Sturmian bounds for LiH₆⁸⁺ as a piece of the face-centred cubic lattice

Nuclei 1–7, of charges 1, 1, 1, 1, 1, 1, 3, are fixed at (0,0,1), (1,0,0), (1,0,2), (1,1,1), (2,0,1), (2,2,1) and (3,1,1), in units of 0.6/√2. An electron in ℝ³, at distances r₁, …, r₇ from them, has H = −½Δ − 1/r₁ − … − 1/r₆ − 3/r₇ in atomic units. We enclose its ground energy E.

Bounds are rounded outwards (lower ones down, upper ones up), and the ratios Mv/v up for E's lower bound and down for its upper one. Gaps and percentages of −E come from the printed bounds.

The point group Cs makes the sites within {2,3} equivalent. The table gives the distances Rᵢⱼ, the potential of the other charges Zⱼ, and ⟨H⟩ (rounded up) in each nucleus's own 1s orbital. Distances, overlaps and matrices are shown rounded, but used unrounded.
site | to 1 | to 2 | to 3 | to 4 | to 5 | to 6 | to 7 | Σ Zⱼ/Rᵢⱼ | 1s energy
1 | 0 | 0.6 | 0.6 | 0.6 | 0.849 | 1.2 | 1.34 | 9.25 | −6.41
2 | 0.6 | 0 | 0.849 | 0.6 | 0.6 | 1.04 | 1.04 | 10.0 | −6.73
4 | 0.6 | 0.6 | 0.6 | 0 | 0.6 | 0.6 | 0.849 | 11.9 | −7.15
5 | 0.849 | 0.6 | 0.6 | 0.6 | 0 | 0.849 | 0.6 | 12.4 | −7.23
6 | 1.2 | 1.04 | 1.04 | 0.6 | 0.849 | 0 | 0.6 | 10.6 | −6.83
7 | 1.34 | 1.04 | 1.04 | 0.849 | 0.6 | 0.6 | 0 | 7.18 | −11.3
Site 7 gives E ≤ −11.3, and merging all 9 units of charge gives E ≥ −40.5.

In the inner product of −½Δ + k²/2, k/rᵢ = Σₙ Pᵢₙ/n, where Pᵢₙ projects on the n² Sturmians of shell n about site i (hydrogen orbitals, all with exponent k). So H ≥ −k²/2 exactly when K = Σ ZᵢPᵢₙ/n is at most k (Birman–Schwinger). Past shell N, replacing 1/n by 1/(N+1) raises K and gives a lower bound on E, while replacing it by 0 gives an upper bound. As Σₙ Pᵢₙ = 1, either leaves a finite matrix.

For N = 1, K ≤ 4.5 + ½Σ ZᵢPᵢ₁, and that sum's nonzero eigenvalues are those of Mᵢⱼ = S(Rᵢⱼ)Zⱼ, with the overlap S(R) = (1+kR)e^(−kR). For a positive v, the top one lies between the least and greatest (Mv)ᵢ/vᵢ (Collatz–Wielandt). At k = 6.1, S(0.6) = 0.120, S(0.849) = 0.035, S(1.04) = 0.013, S(1.2) = 0.0055 and S(1.34) = 0.0026. Here are M, with its columns summed over equivalent sites, and a v:
M | 1 | 2,3 | 4 | 5 | 6 | 7 | v | Mv/v
1 | 1 | 0.240 | 0.120 | 0.035 | 0.006 | 0.008 | 1 | 1.416
2 | 0.120 | 1.035 | 0.120 | 0.120 | 0.013 | 0.039 | 1 | 1.486
4 | 0.120 | 0.240 | 1 | 0.120 | 0.120 | 0.105 | 1 | 1.809
5 | 0.035 | 0.240 | 0.120 | 1 | 0.035 | 0.360 | 1 | 2.150
6 | 0.006 | 0.026 | 0.120 | 0.035 | 1 | 0.360 | 1 | 1.906
7 | 0.003 | 0.026 | 0.035 | 0.120 | 0.120 | 3 | 2 | 3.152
So K ≤ 4.5 + 3.152/2 ≤ 6.1, and E ≥ −18.605.
For the upper bound, K ≥ Σ ZᵢPᵢ₁. At k = 3.6, S(0.6) = 0.364, S(0.849) = 0.191, S(1.04) = 0.112, S(1.2) = 0.071 and S(1.34) = 0.047. Here are M, with its columns summed over equivalent sites, and a v:
M | 1 | 2,3 | 4 | 5 | 6 | 7 | v | Mv/v
1 | 1 | 0.729 | 0.364 | 0.191 | 0.071 | 0.140 | 3 | 3.678
2 | 0.364 | 1.191 | 0.364 | 0.364 | 0.112 | 0.337 | 4 | 3.654
4 | 0.364 | 0.729 | 1 | 0.364 | 0.364 | 0.573 | 5 | 4.010
5 | 0.191 | 0.729 | 0.364 | 1 | 0.191 | 1.093 | 7 | 3.640
6 | 0.071 | 0.225 | 0.364 | 0.191 | 1 | 1.093 | 6 | 3.716
7 | 0.047 | 0.225 | 0.191 | 0.364 | 0.364 | 3 | 11 | 3.612
So K reaches 3.612 ≥ 3.6, and E ≤ −6.48.

More shells, with k tuned, give these bounds in interval arithmetic. Only functions invariant under Cs are needed, as the ground state is positive.
N | functions | tail 9/(N+1) | lower | upper | gap/(−E) | time
1 | 6 | 9/2 | −18.2 | −6.5 | 95% | 20 ms
2 | 25 | 3 | −13.7 | −9.7 | 32% | 20 ms
3 | 64 | 9/4 | −12.8 | −11.5 | 11% | 20 ms
4 | 130 | 9/5 | −12.52 | −12.04 | 3.9% | 30 ms
6 | 371 | 9/7 | −12.41 | −12.25 | 1.3% | 0.1 s
8 | 804 | 1 | −12.374 | −12.305 | 0.56% | 0.6 s
11 | 1936 | 3/4 | −12.359 | −12.329 | 0.24% | 3.7 s
From N = 6 to 11 the gap falls like N^−2.8. The upper bound passes site 7's −11.3 by N = 3. An uncertified Ritz calculation in 346 Gaussians gives −12.347.

A cut only misprices the weight beyond it. Here, uncertified, are the N = 11 trial state's weights ⟨Pᵢₙ⟩ in percent, the Gaussians' ⟨1/rᵢ⟩ = −∂E/∂Zᵢ, and the same derivative of the N = 2 lower bound.
site | n=1 | 2 | 3 | 4 | 5 | n>5 | ⟨1/rᵢ⟩ | at N=2
1 | 3.2 | 14.3 | 27.7 | 26.0 | 13.4 | 15.4 | 1.03 | 1.50
2 | 7.5 | 26.0 | 34.9 | 18.1 | 5.1 | 8.4 | 1.30 | 1.58
4 | 19.1 | 37.7 | 27.1 | 8.0 | 2.9 | 5.2 | 1.68 | 1.75
5 | 30.2 | 45.0 | 17.6 | 3.1 | 1.5 | 2.6 | 2.01 | 2.07
6 | 17.1 | 43.6 | 30.0 | 4.4 | 2.1 | 2.8 | 1.71 | 1.97
7 | 57.5 | 27.9 | 11.4 | 2.4 | 0.5 | 0.3 | 2.59 | 4.09
So ⟨−½Δ⟩ ≈ −12.35 + 1.03 + 2×1.30 + 1.68 + 2.01 + 1.71 + 3×2.59 ≈ 4.5. Cutting only some sites from 8 shells to 2 drops the lower bound from −12.38 to −12.73 for {2,3} (2.8% of −E), −12.66 for {1} (2.3%), −12.47 for {4} (0.73%), −12.43 for {6} (0.41%), −12.42 for {5} (0.32%) and −12.42 for {7} (0.32%).

Taking one nucleus away, with the others fixed, releases its repulsion less the rise in E:
removed | N | new E | repulsion lost | net energy released
1 | 9 | [−11.387, −11.344] | [9.247, 9.248] | [8.232, 8.306]
2 | 7 | [−11.159, −11.060] | [10.027, 10.028] | [8.72, 8.86]
4 | 9 | [−10.812, −10.753] | [11.868, 11.869] | [10.262, 10.352]
5 | 9 | [−10.489, −10.432] | [12.357, 12.358] | [10.430, 10.518]
6 | 9 | [−10.758, −10.711] | [10.603, 10.604] | [8.955, 9.033]
7 | 9 | [−7.4795, −7.4747] | [21.545, 21.546] | [16.660, 16.697]
Losing nucleus 7 provably releases most among these.